Six bosons on Haldane's sphere at 2l = 10 with Gaussian repulsion

N = 6 bosons share the 11 orbitals of one Landau level on a sphere, a finite shell with l = 5. That is the value 2l = 2 N − 2 of Laughlin's ν = 1/2 state. With n_m the number of pairs of angular momentum 2l − m (m even), and Haldane's pseudopotentials V_m as coefficients,
H = 0.717 n₀ + 0.389 n₂ + 0.231 n₄ + 0.154 n₆ + 0.117 n₈ + 0.103 n₁₀.
These are the rounded values for exp(−r²/8) in the n = 0 Landau level, with r the chord in magnetic lengths ℓ and radius √5. There is no neutralizing background. Bound the ground-state energy E.

Bounds are rounded outwards (lower ones down, upper ones up), and the certificate's constant down. Gaps come from the printed numbers.

The 6 numbers n_m ≥ 0 sum to 15. Spread evenly over the pair states they give 6.079, the mean energy of all 8,008 states. The occupations 20000200002 of the L_z orbitals give E ≤ 4.981. An unrestricted condensate (0.3 s) gives E ≤ 5.507. The best vector in 338 occupation states (20 ms) gives E ≤ 4.186. Gaps to the best upper bound are given as shares of the 1.893 gained below that mean.

Minimizing ⟨H⟩ over mean n_m, under conditions that every state obeys, bounds E from below. The rank-k density multipole has the square G_k = 6 + 2 Σ R_k(m) n_m ≥ 0, where the 6j symbol in R_k(m) = 11(−1)^m{5 5 10−m; 5 5 k} makes it a polynomial in x = (10 − m)(11 − m)/60 − 1: R₁ = x, R₂ = (60 x² + x − 20)/39.
With G₁ alone, the minimum 3.939 has n₂ = 3 and n₄ = 12, where R₁ ≈ 0.200, −0.300 and G₁ = 0. Dually, with rounded multipliers, every V_m ≥ 0.3258 + 0.3160 R₁, and Σ R_k n_m ≥ −3, so E ≥ 15·0.3258 − 3·0.3160 ≥ 3.939.
With G₁ and G₂ alone, the minimum 4.149 has n₂ = 37/6, n₄ = 46/7 and n₁₀ = 95/42, where R₂ ≈ −0.446, −0.382, 1.000 and G₁ = G₂ = 0. Dually, again with rounded multipliers, every V_m ≥ 0.3561 + 0.3252 R₁ + 0.0721 R₂, so E ≥ 15·0.3561 − 3·0.3973 ≥ 4.149.
Each row gives the bound, and the multipole that its minimum violates most, both from unrounded n_m.
conditions | E ≥ | gap | worst multipole | time
G_k, k ≤ 1 | 3.939 | 13% | G₂ = −5.8 | <1 ms
G_k, k ≤ 2 | 4.149 | 2.0% | all ≥ 0 | <1 ms
Onsager's choice, subtracting the potential's own multipole expansion, gives 4.124 (gap 3.3%).

A rounded certificate for the full linear program subtracts
0.1626 G₁ + 0.0361 G₂
from H, leaving the constant −1.19220 and pair energies ≥ 0.35600. So E ≥ 15·0.35600 − 1.19220 ≥ 4.147. The best trial state's excess of 0.039 over that sits, by unrounded values, in G₂ (59%), n₆ (25%), n₈ (10%) and n₂ (3%), with the other 3% in smaller terms. The unrounded certificate, which isn't printed, proves the stronger 4.149.

In all, 4.149 ≤ E ≤ 4.186, with the lower bound from the unrounded certificate.

The mean n_m at each optimum, and the structure factor from all the unrounded n_m (uncertified):
m | x | spread evenly | linear program | best trial
0 | 0.83 | 4.77 | 0 | 0.01
2 | 0.20 | 3.86 | 6.17 | 7.13
4 | −0.30 | 2.95 | 6.57 | 3.47
6 | −0.67 | 2.05 | 0 | 2.52
8 | −0.90 | 1.14 | 0 | 1.55
10 | −1.00 | 0.23 | 2.26 | 0.32
G_k/6 for k = 1, …, 10, linear program: 0, 0, 0.38, 2.41, 0.29, 2.26, 1.39, 2.61, 0.54, 1.79.
Best trial: 0.00, 0.10, 0.54, 1.35, 1.75, 1.75, 1.63, 1.52, 1.50, 1.56.

Adding ⟨H⟩ ≤ 4.186 and extremizing each quantity proves that every ground state has ⟨n₀⟩ ≤ 0.73, 3.68 ≤ ⟨n₂⟩ ≤ 7.67, 5.71 ≤ ⟨G₆⟩ ≤ 14.89 and G₁ ≤ 0.223. As L(L + 1) = 30 G₁, its angular momentum is L ≤ 2, out of a possible 30.